Thermal magnetization of the spin-½ transverse-field Ising antiferromagnet on the diamond lattice at T = 8

The infinite diamond lattice has sites A and B in each cell (x,y,z). The bonds are A–B, A–B(−1,0,0), A–B(0,−1,0), A–B(0,0,−1) and their translates, where a bare letter means cell 0. Each site has Pauli matrices X, Y, Z, and H is the sum of XᵢXⱼ over bonds and −Zᵢ over sites. Bound ⟨Z₁⟩, where spin 1 is on A, in any equilibrium state at temperature T = 8 that has all of H's symmetries.

Bounds are rounded outwards (lower ones down, upper ones up), unless marked "about". Gaps come from the printed numbers.

In equilibrium no local operator a can lower the free energy, which gives the energy–entropy balance ⟨a†[H,a]⟩/T ≥ ⟨a†a⟩ ln(⟨a†a⟩/⟨aa†⟩). The right side is convex, and so at least its tangent (1 + t)⟨a†a⟩ − c⟨aa†⟩ whenever c ≥ eᵗ.

Number the nearby sites 2 = B, 3 = B(−1,0,0), 4 = B(0,−1,0), 5 = B(0,0,−1), 6 = A(1,0,0), 7 = A(0,1,0), 8 = A(0,0,1). Then [H, X₁] = −2iY₁ and [H, Z₁] = −2iY₁X₂ − 2iY₁X₃ − 2iY₁X₄ − 2iY₁X₅, and so on. Symmetry, with complex conjugation, reduces the averages needed below to m₁ = ⟨Z₁⟩, m₂ = ⟨X₁X₂⟩, m₃ = ⟨Y₁Y₂⟩, m₄ = ⟨Z₁Z₂⟩, m₅ = ⟨X₂X₃⟩ and m₆ = ⟨Z₁X₂X₃⟩. Each inequality is scaled to whole numbers.

For a lower bound:
a = X₂ has ⟨a†a⟩ = 1, ⟨aa†⟩ = 1 and ⟨a†[H,a]⟩ = 2m₁, and with t = 0, c = 1 gives m₁ ≥ 0.
So m₁ ≥ 0.

For an upper bound:
a = X₁X₂ + Y₁Y₂ − Z₁Z₂ has ⟨a†a⟩ = 3 + 2m₂ + 2m₃ − 2m₄, ⟨aa†⟩ = 3 + 2m₂ + 2m₃ − 2m₄ and ⟨a†[H,a]⟩ = −24m₂ − 24m₅, and with t = 0, c = 1 gives −m₂ − m₅ ≥ 0.
a = X₂ − iY₂ + X₁ − iY₁ has ⟨a†a⟩ = 4 + 4m₁ + 2m₂ + 2m₃, ⟨aa†⟩ = 4 − 4m₁ + 2m₂ + 2m₃ and ⟨a†[H,a]⟩ = 8 + 12m₁ − 12m₂ + 4m₃ + 4m₄ + 12m₆, and with t = 1/4, c = 9/7 gives 16 − 121m₁ − 20m₂ + 8m₃ + 7m₄ + 21m₆ ≥ 0.
a = X₂ − iY₂ − X₁ + iY₁ has ⟨a†a⟩ = 4 + 4m₁ − 2m₂ − 2m₃, ⟨aa†⟩ = 4 − 4m₁ − 2m₂ − 2m₃ and ⟨a†[H,a]⟩ = 8 + 4m₁ − 20m₂ − 4m₃ − 4m₄ − 12m₆, and with t = 1/4, c = 9/7 gives 16 − 135m₁ − 36m₂ − 8m₃ − 7m₄ − 21m₆ ≥ 0.
a = X₂ − iY₂ + X₁Z₂ has ⟨a†a⟩ = 3 + 2m₁ − 2m₂, ⟨aa†⟩ = 3 − 2m₁ + 2m₂ and ⟨a†[H,a]⟩ = 8 + 8m₁ − 18m₂ − 2m₃ + 12m₅ + 6m₆, and with t = 1/2, c = 5/3 gives 18 − 64m₁ + 49m₂ − 3m₃ + 18m₅ + 9m₆ ≥ 0.
Stationarity, ⟨[H, X₁Y₂]⟩ = 0, gives −m₁ − m₂ + m₃ − 3m₆ = 0.
Added with weights 34, 1, 1, 2, 6, these make 68 − 390m₁ + 2m₂ + 2m₅ ≥ 0. As no m exceeds 1 in size, m₁ ≤ 12/65, about 0.185.

Imposing this for every a on k connected sites, at 12 equally spaced t up to ±0.55, with stationarity and positive density matrices on k + 1 sites, is a semidefinite program. Gaps are relative to the last interval's midpoint, 0.123.
k | shapes of k sites | unknown averages | m₁ ≥ | m₁ ≤ | gap | time
1 | 1 | 4 | 0.062 | 0.221 | 129% | 0.1 s
2 | 1 | 12 | 0.097 | 0.149 | 42% | 0.2 s
3 | 1 | 74 | 0.104 | 0.142 | 31% | 1 s

At k = 3, the range is [−0.917, 0.917] without the balance inequalities, [0.104, 0.259] with only the negative t, [0.092, 0.142] with only the positive t, and [0.103, 0.144] with four t up to ±0.45. Leaving out stationarity gives [0.102, 0.144]. At other temperatures, with the t spaced to suit, it is [0.029, 0.033] at T = 32, [0.057, 0.067] at T = 16, [0.167, 0.299] at T = 4 and [0.219, 0.537] at T = 2.